Lower bounds from spin-reflection positivity for p-xylylene in the Pariser–Parr–Pople model

The molecule is C₈H₈, with the SMILES C=C1C=CC(=C)C=C1. Its eight carbons, numbered in that order, have one π orbital each, and the eight bonds are 1–2–3–4–5–6, 7–8, 2–8 and 5–7. The Hamiltonian is H = −t Σ hᵢⱼ + U Σ nᵢ↑nᵢ↓ + Σ Vᵢⱼ(nᵢ − 1)(nⱼ − 1), where hᵢⱼ = Σσ (c†ᵢσ cⱼσ + h.c.) hops along a bond. Here t = 2.4 eV and U = 8 eV. The geometry is idealized as flat, with bonds of 1.4 Å, regular rings and radial bonds from the rings. The last sum has each pair of atoms once. At r Å apart, Vᵢⱼ is the screened form U/(2√(1 + 0.6117r²)) rounded to 0.01 eV, which at the shortest distances gives 2.70 eV at 1.40 Å, 1.87 eV at 2.42 Å and 1.66 eV at 2.80 Å.

E(M) is the lowest energy of this finite lattice model with eight π electrons and Sᶻ = M, that is, with total spin at least M. We certify these energies and the spin gap.

Bounds are rounded outwards (lower ones down, upper ones up), unless marked ≈. Differences and percentages come from the printed numbers.

Atoms 1, 3, 5 and 8 form one sublattice, against four in the other, and we start from half the difference, M = 0. Exchange particles and holes for the down spins, with a sign on one sublattice. A state becomes a 70×70 matrix W, indexed by the occupations a of four up electrons and b of four down holes. H acts as L(W) = TW + WT + D∘W, where T is the spinless hopping, ∘ multiplies entries, and D(a, b) = ½Σᵢⱼ Vᵢⱼ(aᵢ − bᵢ)(aⱼ − bⱼ) with Vᵢᵢ = 8 eV. Moving one electron from atom 1 to 2 costs D = 8 − 2.7 = 5.3 eV. The matrix V has no eigenvalue below 4.63 eV, so the cross term −a·Vb is minus a Gram matrix.

Replacing a Hermitian W by |W| can't raise that term and changes no other, so some lowest state has W₀ ⪰ 0 (Lieb). If W ≻ 0 and L(W) ⪰ eW, then E(0) tr(W₀W) = tr(W₀L(W)) ≥ e tr(W₀W). This matrix form of Barta's bound needs only 70×70 factorizations for 4,900 amplitudes. The Hückel levels are ±5.208, ±3.555, ±2.400 and ±0.747 eV. W = 1 has L(W) = 2T, so the lowest four give e ≈ 2×(−11.910) = −23.820 eV. The best determinant found gives −13.62499 eV and a converged Lanczos vector −15.06801 eV. Errors below are measured from the latter, as shares of the correlation energy between the two, 1.44302 eV.

The matrix exp(−βT) is a projected spin-density-wave state, and multiplying its entries by exp(−gD), a Jastrow factor, keeps it positive (β and g are in 1/eV). With tr W² = 1 and δ = 10⁻⁷ added to the diagonal, the largest e and the Rayleigh quotient bracket E(0) (a dash is below −100):

β | g = 0 | g = 0.02 | g = 0.05 | g = 0.07 | g = 0.1
0.2 | [−16.9, −12.6] | [−17.3, −12.1] | [−17.8, −11.2] | [−18.2, −10.6] | [−18.8, −9.6]
0.4 | [–, −14.22] | [−41, −14.43] | [−15.98, −14.39] | [−16.2, −14.14] | [−16.8, −13.4]
0.5 | [–, −14.12] | [−64, −14.52] | [−18.5, −14.75] | [−15.75, −14.66] | [−16.3, −14.21]
1 | [–, −13.3] | [–, −14.06] | [−39, −14.72] | [−30, −14.91] | [−27, −14.86]
2 | [–, −12.8] | [–, −13.6] | [−68, −14.38] | [−54, −14.65] | [−42, −14.71]
5 | [–, −12.7] | [–, −13.4] | [–, −14.25] | [–, −14.54] | [–, −14.63]

The best lower bound here, at β = 0.5 and g = 0.07, errs by 47%, and the best upper bound, at β = 1 and g = 0.07, by 11%. The latter state's own lower bound is worse than that of W = 1. Lanczos vectors grown from W = 1 needn't be positive, so δ is tuned for their lower bounds.

steps | least eigenvalue of W | δ | E(0) ≥ | error | E(0) ≤ | error
4 | −0.03 | 0.1 | −17.27 | 153% | −13.395 | 116%
8 | −0.003 | 0.1 | −16.22 | 80% | −15.014 | 3.7%
12 | 10⁻⁴ | 0.01 | −15.72 | 45% | −15.0662 | 0.13%
16 | 6×10⁻⁴ | 0.001 | −15.21 | 9.8% | −15.06796 | 0.0035%

After 50 Lanczos steps, W's eigenvalues begin 0.858, 0.384, 0.170, 0.154 and 0.152. With δ = 10⁻⁷ it proves −15.06802 ≤ E(0) ≤ −15.06801 eV, in 0.03 s. Other sectors go the same way.

M | size of W | free electrons | E(M) ≥ | E(M) ≤ | E(M) − E(M − 1)
0 | 70 | −23.820 | −15.0681 | −15.0680 | –
1 | 56 | −22.326 | −14.2957 | −14.2956 | [0.7723, 0.7725]
2 | 28 | −17.526 | −11.2968 | −11.2967 | [2.9988, 2.9990]
3 | 8 | −10.416 | −6.3329 | −6.3328 | [4.9638, 4.9640]
4 | 1 | 0.000 | 0.0000 | 0.0000 | [6.3328, 6.3329]

So the ground state is a singlet, and the lowest state of higher spin is 0.7723 to 0.7725 eV above it, against 1.494 eV for free electrons.